The order of levels in a quadratic potential with a 1/r³ core in three dimensions

(a) A particle in three dimensions has H = −∇² + V with V = 4r² + 1/(4r³) (ħ²/2m = 1). Let E(n, ℓ) be the level with n radial nodes and angular momentum ℓ ≥ 0. Place E(1, 0) among the nodeless levels E(0, ℓ).
(b) As in (a), with V = 4r² + 4/r³.

Bounds are rounded outwards (lower ones down, upper ones up). Percentages come from the rounded numbers as printed.

(a) Sector ℓ = 0. Here ∇²ψ = ψ″ + 2ψ′/r, with weight r². The isotonic potential V₀ = 4r² + 4/(9r²) has levels eₙ = 2(4n + 11/3). Since
  r³(V − V₀ + 16/75) = 16r³/75 − 4r/9 + 1/4 = (r − 5/6)²(16r/75 + 16/45) + 1/324 ≥ 0
min–max gives E(1, 0) ≥ 46/3 − 16/75 = 378/25.

Take φ = r^(5/2) e^(−4r) and the orthogonal χ = (r − 1)φ. Matrix elements are taken as (g, Hh) = ∫(g′h′ + Vgh). Averaging over the normalized φ², ⟨rⁿ⁺¹⟩/⟨rⁿ⟩ = (n + 8)/8, so ⟨1/r³⟩ = 256/105, ⟨1/r²⟩ = 32/21, ⟨1/r⟩ = 8/7, ⟨r⟩ = 1, ⟨r²⟩ = 9/8, ⟨r³⟩ = 45/32 and ⟨r⁴⟩ = 495/256. Then
  (φ, Hφ) = ⟨4r² + 16 − 20/r + 25/(4r²) + 1/(4r³)⟩ = 9/2 + 16 − 160/7 + 200/21 + 64/105 = 1633/210
  (φ, Hχ) = ⟨4r³ − 4r² + 16r − 40 + 115/(4r) − 6/r² − 1/(4r³)⟩ = 45/8 − 9/2 + 16 − 40 + 230/7 − 64/7 − 64/105 = 193/840
  (χ, Hχ) = ⟨4r⁴ − 8r³ + 20r² − 60r + 305/4 − 149/(4r) + 23/(4r²) + 1/(4r³)⟩ = 495/64 − 45/4 + 45/2 − 60 + 305/4 − 298/7 + 184/21 + 64/105 = 651/320
  ‖χ‖² = ⟨r² − 2r + 1⟩ = 9/8 − 2 + 1 = 1/8
The Ritz values solve (E − 1633/210)(E − 651/40) = 37249/88200, so E(0, 0) ≤ 20203/1680 − √((7139/1680)² + 37249/88200) < 7.73 and E(1, 0) ≤ 20203/1680 + √((7139/1680)² + 37249/88200) < 16.33.

Sector ℓ = 2, where ψ = r²f(r) times a harmonic and the weight is r⁶. Take f = φ = r⁴ e^(−6r), so that f′/φ = 4/r − 6. Averaging over the normalized φ², ⟨rⁿ⁺¹⟩/⟨rⁿ⟩ = (n + 15)/12, so ⟨1/r³⟩ = 72/91, ⟨1/r²⟩ = 72/91, ⟨1/r⟩ = 6/7 and ⟨r²⟩ = 5/3. Then
  kinetic = ⟨36 − 48/r + 16/r²⟩ = 36 − 288/7 + 1152/91 = 684/91
  potential = ⟨4r² + 1/(4r³)⟩ = 20/3 + 18/91 = 1874/273
and E(0, 2) ≤ 684/91 + 1874/273 = 302/21 < 14.39.

Sector ℓ = 3, where ψ = r³f(r) times a harmonic and the weight is r⁸. Here H ≥ inf U with U = V + div W − W² and div W = W′ + 8W/r. For W = 79r/40,
  div W = 711/40 and W² = 6241r²/1600
  U = 159r²/1600 + 711/40 + 1/(4r³)
  r³(U − 361/20) = 159r⁵/1600 − 11r³/40 + 1/4 = r(r − 4/3)²(159r²/1600 + 53r/200 + 51/200) + (47/225)(r − 51/47)² + 19/4700 ≥ 0
so E(0, 3) ≥ 361/20 = 18.05.

So E(0, 2) < E(1, 0) < E(0, 3), with 15.12 ≤ E(1, 0) ≤ 16.33, a width of 15% of its numerical height above E(0, 0). Numerically (uncertified), E(1, 0) ≈ 15.860, E(0, 0) ≈ 7.572, E(0, 2) ≈ 14.206 and E(0, 3) ≈ 18.120.

(b) Sector ℓ = 0. Here ∇²ψ = ψ″ + 2ψ′/r, with weight r². The isotonic potential V₀ = 4r² + 6/r² has levels eₙ = 2(4n + 7). Since
  r³(V − V₀ + 2) = 2r³ − 6r + 4 = (r − 1)²(2r + 4) ≥ 0
min–max gives E(1, 0) ≥ 22 − 2 = 20.

Take φ = r^(13/2) e^(−6r) and the orthogonal χ = (r − 4/3)φ. Averaging over the normalized φ², ⟨rⁿ⁺¹⟩/⟨rⁿ⟩ = (n + 16)/12, so ⟨1/r³⟩ = 288/455, ⟨1/r²⟩ = 24/35, ⟨1/r⟩ = 4/5, ⟨r⟩ = 4/3, ⟨r²⟩ = 17/9, ⟨r³⟩ = 17/6 and ⟨r⁴⟩ = 323/72. Then
  (φ, Hφ) = ⟨4r² + 36 − 78/r + 169/(4r²) + 4/r³⟩ = 68/9 + 36 − 312/5 + 1014/35 + 1152/455 = 51838/4095
  (φ, Hχ) = ⟨4r³ − 16r²/3 + 36r − 132 + 611/(4r) − 157/(3r²) − 16/(3r³)⟩ = 34/3 − 272/27 + 48 − 132 + 611/5 − 1256/35 − 1536/455 = 347/1755
  (χ, Hχ) = ⟨4r⁴ − 32r³/3 + 388r²/9 − 186r + 1377/4 − 794/(3r) + 580/(9r²) + 64/(9r³)⟩ = 323/18 − 272/9 + 6596/81 − 248 + 1377/4 − 3176/15 + 928/21 + 2048/455 = 348289/147420
  ‖χ‖² = ⟨r² − 8r/3 + 16/9⟩ = 17/9 − 32/9 + 16/9 = 1/9
The Ritz values solve (E − 51838/4095)(E − 348289/16380) = 120409/342225, so E(0, 0) ≤ 555641/32760 − √((46979/10920)² + 120409/342225) < 12.62 and E(1, 0) ≤ 555641/32760 + √((46979/10920)² + 120409/342225) < 21.31.

Sector ℓ = 3, where ψ = r³f(r) times a harmonic and the weight is r⁸. Take f = φ = r⁵ e^(−6r), so that f′/φ = 5/r − 6. Averaging over the normalized φ², ⟨rⁿ⁺¹⟩/⟨rⁿ⟩ = (n + 19)/12, so ⟨1/r³⟩ = 6/17, ⟨1/r²⟩ = 8/17, ⟨1/r⟩ = 2/3 and ⟨r²⟩ = 95/36. Then
  kinetic = ⟨36 − 60/r + 25/r²⟩ = 36 − 40 + 200/17 = 132/17
  potential = ⟨4r² + 4/r³⟩ = 95/9 + 24/17 = 1831/153
and E(0, 3) ≤ 132/17 + 1831/153 = 3019/153 < 19.74.

Sector ℓ = 4, where ψ = r⁴f(r) times a harmonic and the weight is r¹⁰. Here H ≥ inf U with U = V + div W − W² and div W = W′ + 10W/r. For W = 9r/5,
  div W = 99/5 and W² = 81r²/25
  U = 19r²/25 + 99/5 + 4/r³
  r³(U − 453/20) = 19r⁵/25 − 57r³/20 + 4 = (r − 3/2)²(19r³/25 + 57r²/25 + 57r/25 + 171/100) + 61/400 ≥ 0
so E(0, 4) ≥ 453/20 = 22.65.

So E(0, 3) < E(1, 0) < E(0, 4), with 20.00 ≤ E(1, 0) ≤ 21.31, a width of 15% of its numerical height above E(0, 0). Numerically (uncertified), E(1, 0) ≈ 21.100, E(0, 0) ≈ 12.524, E(0, 3) ≈ 19.676 and E(0, 4) ≈ 23.195.